How low can the lattice energy of rigid-ion Cs₂WS₄ be, over all crystal structures?

Ions are modelled as classical hard spheres with central point charges: Cs⁺ of radius 1.7 Å, W⁶⁺ of radius 0.6 Å and S²⁻ of radius 1.85 Å. Two ions that don't overlap have the energy Z_i Z_j/r, with r in Å, so the unit is e²/(4πε₀ Å), about 14.4 eV. The radii only define a model, which needn't reproduce a real compound. Bound E₀, the infimum of the Ewald energy per formula unit over all periodic arrangements with the composition Cs₂WS₄, at any density and with any cell.

Bounds are rounded outwards (lower ones down, upper ones up), and the separate crystals' energies up. Gaps come from the printed bounds, as does the final percentage saved, which is rounded up.

Onsager spreads each charge over its ion's surface. By Newton's theorem no pair energy changes, and the total with the self-energies Z²/(2R) is a nonnegative field energy. So E₀ ≥ −(2/1.7 + 36/0.6 + 16/1.85)/2 ≈ −(1.1765 + 60 + 8.6486)/2 ≥ −35.0. Shells of like sign may overlap, since that only lowers their repulsion. So the cations' shells can grow by δ if the anions' shrink by δ. The best δ solves 2/(1.7 + δ)² + 36/(0.6 + δ)² = 16/(1.85 − δ)², and δ = 0.88 gives E₀ ≥ −(2/2.58 + 36/1.48 + 16/0.97)/2 ≈ −(0.7752 + 24.3243 + 16.4948)/2 ≥ −20.80.

The contact distances are Cs–Cs 3.4, Cs–W 2.3, Cs–S 3.55, W–W 1.2, W–S 2.45, S–S 3.7, and the radius ratios are 0.92 and 0.32. Each structure type (or its antitype) below has its free parameters tuned within a range and is shrunk until ions touch. Only the nearest shells are listed.
type | S around Cs | S around W | touching, to 0.5% | volume (Å³) | E, at most
K₂NiF₄ (c/a = 3.57) | 1 at 3.55, 4 at 3.74 | 6 at 2.62, 16 at 5.85 | Cs–S, S–S | 256 | −15.15
spinel | 6 at 3.55, 6 at 5.68 | 4 at 2.54, 12 at 5.49 | Cs–S | 298 | −14.21
The first is I4/mmm with a = 5.233 and c/a = 3.571, Cs at (0, 0, 0.33), W at (0, 0, 0), S at (0, 1/2, 0) and (0, 0, 0.14). Separate crystals, Cs₂S (fluorite type, −1.419) + WS₃ (ReO₃ type, −13.689), give −15.10.
The K₂NiF₄ type lies 5.65 above the better smearing bound. Overlapping shells account (from unrounded values) for 0.1% (Cs–Cs), and field energy for the rest.

More generally, replace each pair energy by a smooth h_ij(r) that is no larger beyond contact. If the matrix of Fourier transforms ĥ_ij(k) is positive semidefinite, the sum of h over all pairs and self-pairs is a sum of squares over k, so E₀ ≥ −[2h_CsCs(0) + h_WW(0) + 4h_SS(0)]/2. A semidefinite program takes h_ij as a Gaussian-smoothed pair energy plus a polynomial in r² times a Gaussian, and interval arithmetic verifies it. Its dual is the relaxed optimum, a set of neighbour shells (uncertified, and counted only above 0.02 neighbours) that no crystal need have. Gaps are relative to the best lattice energy found.
method | S touching Cs | S touching W | h_CsCs(0), h_WW(0), h_SS(0) | lower bound | gap | seconds (per Gaussian width)
ionic radii | – | – | 0.588, 60.000, 2.162 | −35.0 | 131% | –
shifted radii | – | – | 0.388, 24.324, 4.124 | −20.80 | 37% | –
degree 3 | 0 | 7.91 | 0.370, 17.218, 4.140 | −17.26 | 14% | 0.3
degree 7 | 1.16 | 7.27 | 0.319, 17.451, 3.910 | −16.87 | 11% | 0.6
degree 15 | 1.13 | 7.18 | 0.316, 17.402, 3.905 | −16.83 | 11% | 1.8
degree 23 | 1.13 | 7.18 | 0.315, 17.401, 3.904 | −16.83 | 11% | 3.2
So −16.83 ≤ E₀ ≤ −15.15.

nearest shells | relaxed optimum | K₂NiF₄ type
Cs around Cs | 5.43 at 8.21, 1.41 at 10.08 | 4 at 4.76, 4 at 5.23
W around Cs | 1.15 at 5.76, 0.98 at 8.92 | 4 at 4.88, 1 at 6.17
S around Cs | 1.13 at 3.55, 3.31 at 6.17 | 1 at 3.55, 4 at 3.74
W around W | 8.27 at 4.69, 6.34 at 5.81 | 4 at 5.23, 4 at 7.40
S around W | 7.18 at 2.45, 29.4 at 5.07 | 6 at 2.62, 16 at 5.85
S around S | 12.3 at 3.70, 13.1 at 5.64 | 6 at 3.70, 4.5 at 5.23
Without the hard cores between like charges, the bound falls to −18.65, and the optimum has S–S pairs at 2.60.

So forming Cs₂WS₄ from the separate crystals above can save at most 12% of their lattice energy.